Quantum free energy of two quartic oscillators with a biquadratic coupling at T = 1/2

With ħ and Boltzmann's constant 1, H = (p_x² + p_y²)/2 + V on the whole plane, and V = (1/2)x² + (9/2)y² + (1/4)x⁴ + (1/4)y⁴ + x²y². Bound F = −T ln Z, where Z = tr e^(−H/T).

Bounds are rounded outwards (lower ones down, upper ones up), and the gaps between them come from the printed numbers, unless stated otherwise.

Take a Gaussian state centred at 0 with covariances [7/20, 0; 0, 3/20] in position and [5/6, 0; 0, 5/3] in momentum. By Wick, ⟨x⁴⟩ = 147/400, ⟨x²y²⟩ = 21/400, ⟨y⁴⟩ = 27/400, ⟨x²⟩ = 7/20 and ⟨y²⟩ = 3/20, so ⟨H⟩ = 5/4 + 147/1600 + 21/400 + 27/1600 + 7/40 + 27/40 = 1809/800. The covariances' product has eigenvalues (n + ½)² = 1/4, 7/24, and those Bose occupations give the entropy S = Σ[(n + 1)ln(n + 1) − n ln n] ≈ 0.1697. Any state has ⟨H⟩ − TS ≥ F (Gibbs–Bogoliubov), so F ≤ 2.1764.

Oscillator states |n,m⟩ of frequencies 3/2 and 3 have ⟨H⟩ = (1/6)n² + (2/9)nm + (1/24)m² + (49/36)n + (227/72)m + 317/144, whose lowest values are 2.201, 3.729, 5.396, 5.590, 7.146, 7.785. By Peierls's inequality their Boltzmann factors sum to at most Z, so all those with n, m ≤ 17 together give F ≤ 2.1771.

From below, V = (3/4)x² + (37/8)y² − 5/64 + P with P = (1/4)(x² − 1/2)² + (1/4)(y² − 1/4)² + (xy)² ≥ 0. Dropping P lowers every level, and leaves a harmonic well with floor −5/64 and ω² = 3/2, 37/4. The floor plus Σ T ln(2 sinh(ω/2T)), about −0.0781 + 0.5672 + 1.5195, gives F ≥ 2.0086.

Golden–Thompson, tr e^(A+B) ≤ tr e^A e^B, puts F above its classical value: Z ≤ (T/2π) ∫e^(−V/T). The first factor is 0.079577, and interval arithmetic puts the integral at most 0.84942, so F ≥ 1.3471.

Jensen's inequality for paths about their centroid (Feynman–Hibbs) smears V with variance 1/(12T) = 1/6 into (1/4)x⁴ + x²y² + (1/4)y⁴ + (11/12)x² + (59/12)y² + 65/72. The same formula then bounds Z from below, with an integral of at least 0.109928, so F ≤ 2.3695.

Another split, picked for its gap in a larger basis, is V = 2x² + 5y² − 5/2 + P with P = (1/4)(x² − 3)² + (1/4)(y² − 1)² + (xy)². Now keep P, and let Π project on the harmonic well's states of few quanta. The levels of ΠHΠ bound F from above. Replacing P by the smaller PΠ(ΠPΠ)⁻¹ΠP (Bazley–Fox) bounds it from below, and changes only finitely many harmonic levels, so the rest sum exactly. Gaps are relative to the estimated mean energy above V's minimum, Δ ≈ 2.28.
quanta | states | F ≥ | F ≤ | gap/Δ | time
1 | 3 | 2.136 | 2.208 | 3.2% | <0.01 s
2 | 6 | 2.1670 | 2.1730 | 0.26% | <0.01 s
4 | 15 | 2.16868 | 2.16918 | 0.022% | <0.01 s
6 | 28 | 2.168785 | 2.168808 | 0.0010% | 0.01 s
8 | 45 | 2.1687887 | 2.1687917 | 0.00013% | 0.01 s
12 | 91 | 2.1687892 | 2.1687893 | 4.4×10⁻⁶% | 0.03 s
With 15 states the first levels lie in [2.1950, 2.1952], [3.686, 3.694], [5.370, 5.375], [5.41, 5.44], [7.02, 7.04], [7.31, 7.40]. With the first split, 45 states would leave an unrounded gap of 0.0022% of Δ.

These are the bounds on F over a range of temperatures, with each simple method's parameters chosen anew.
T | harmonic: F ≥ | classical: F ≥ | 91 states | Gaussian: F ≤ | Peierls: F ≤ | Hibbs: F ≤
1 | 1.664 | 1.410 | [1.914, 1.915] | 1.933 | 1.926 | 1.951
1/2 | 2.008 | 1.347 | [2.168, 2.169] | 2.177 | 2.178 | 2.370
1/4 | 2.055 | 1.001 | [2.194, 2.195] | 2.200 | 2.199 | 3.065
1/8 | 2.058 | 0.667 | [2.195, 2.196] | 2.202 | 2.199 | 5.214